The one-dimensional exponential model of Li–H

Four electrons on a continuous line repel by w(r) = exp(−r/3), in atomic units. Fixed nuclei of charges 3 and 1 at x = −1.25 and 1.25 attract each with v(x) = −3 exp(−|x + 1.25|/3) − exp(−|x − 1.25|/3). E is the lowest singlet, and E′ the lowest triplet. Nuclear repulsion is not included.

Bounds, including those on v, orbital energies and Onsager's cost, are rounded outwards (lower ones down, upper ones up). Gaps and the percentage recovered come from the printed numbers.

Cutting the line at ±17 with Neumann conditions can only lower E, and v ≥ −0.019 outside. With one, two, three or four electrons out there, their repulsion dropped and the rest bounded as below, the energy is at least −5.703 − 0.019 = −5.722, −4.731 − 2 × 0.019 = −4.769, −2.736 − 3 × 0.019 = −2.793 or −4 × 0.019 = −0.076. So a lower bound for |x| < 17 holds on the whole line, up to −5.722.

At the nuclei, v(−1.25) = −3 − exp(−5/6) = −3.435 and v(1.25) = −3 exp(−5/6) − 1 = −2.304. Inside the cuts, orbitals 1 to 6 have energies of at least −2.736, −2.015, −1.516, −1.096, −0.771, −0.525. Dropping w gives E ≥ −2 × 2.736 − 2 × 2.015 = −9.502.

Onsager: w is positive definite, so the four electrons with countercharges 2 and 1 at −1.25 and 1.25 have energy ≥ 0, self-terms included. In place of their repulsion, v becomes −exp(−|x + 1.25|/3), at a cost of ½(4 + 2² + 1²)w(0) + 2w(2.5) ≤ 5.370. The new levels inside the cuts give E ≥ −2 × 0.664 − 2 × 0.315 − 5.370 = −7.328, recovering 65% of w's effect (about 3.37).

A preliminary trial state gives E ≤ −6.13. Bazley's inequality w ≥ P[P(w + c)⁻¹P]⁻¹P − c holds for any projection P and shift c > 0. If P keeps the orbital products with energy under the cutoff −6.13 + 6c, all others stay at or above −6.13, and a finite matrix gives the bound. Projected singly, the pairs in the orbitals (1,1,2,2), even or odd under exchange, would trade means for harmonic means:
pair | number | ⟨w⟩ | 1/⟨1/(w + 0.02)⟩ − 0.02
(1,1) even | 1 | 0.759 | 0.719
(1,2) odd | 3 | 0.604 − 0.079 ≈ 0.525 | 0.483
(1,2) even | 1 | 0.604 + 0.079 ≈ 0.683 | 0.620
(2,2) even | 1 | 0.606 | 0.500
First order is about −9.502 + 0.759 + 3 × 0.525 + 0.683 + 0.606 ≈ −5.879. The cutoff −6.01 keeps 134 singlets and gives −6.144. The best trial state's main configurations in the first eight orbitals have these uncertified weights.
orbitals | energy | in that matrix's lowest state | in the best trial state
(1,1,2,2) | −2 × 2.736 − 2 × 2.015 = −9.502 | 0.6774 | 0.6737
(1,1,2,4) | −2 × 2.736 − 2.015 − 1.096 = −8.583 | 0.2056 | 0.2075
(1,2,2,3) | −2.736 − 2 × 2.015 − 1.516 = −8.282 | 0.0483 | 0.0490
(1,1,3,3) | −2 × 2.736 − 2 × 1.516 = −8.504 | 0.0245 | 0.0249
(1,1,2,3) | −2 × 2.736 − 2.015 − 1.516 = −9.003 | 0.0165 | 0.0163
(1,1,2,6) | −2 × 2.736 − 2.015 − 0.525 = −8.012 | 0.0071 | 0.0069
(1,1,4,4) | −2 × 2.736 − 2 × 1.096 = −7.664 | 0.0063 | 0.0064
all others | – | 0.0143 | 0.0153

Rayleigh–Ritz with walls at ±17 gives upper bounds, and gaps are relative to w's effect, 3.37.
c | cutoff | Neumann states | lower | upper | gap | time
0.02 | −6.01 | 134 | −6.1438 | −6.1348 | 0.27% | 0.099 s
0.15 | −5.23 | 325 | −6.1401 | −6.1352 | 0.15% | 0.17 s
0.3 | −4.33 | 796 | −6.1383 | −6.1355 | 0.083% | 0.44 s
At the fixed cutoff −5.23, c = 0.0075 gives −6.1416, c = 0.075 gives −6.1407, c = 0.15 gives −6.1401 and c = 0.165 gives only the omitted states' −5.23 − 6 × 0.165 = −6.22. Altogether −6.1383 ≤ E ≤ −6.1355.

The same method encloses the other state.
state | bound without w (inside the cuts) | main orbitals and weight | lower | upper | minus E
lowest triplet | −9.003 | (1,1,2,3), 60% | −5.9675 | −5.9648 | [0.1680, 0.1735]

Moving the two nuclei gives:
distance | nuclear repulsion | that plus E | E′ − E
1.5 | 3w(1.5) = 1.8196 | [−4.6506, −4.6462] | [0.1812, 0.1898]
2 | 3w(2) = 1.5403 | [−4.7695, −4.7654] | [0.1809, 0.1892]
2.5 | 3w(2.5) = 1.30379 | [−4.8346, −4.8317] | [0.1680, 0.1735]
3 | 3w(3) = 1.1036 | [−4.8653, −4.8614] | [0.1420, 0.1498]
4 | 3w(4) = 0.7908 | [−4.8673, −4.8635] | [0.0815, 0.0901]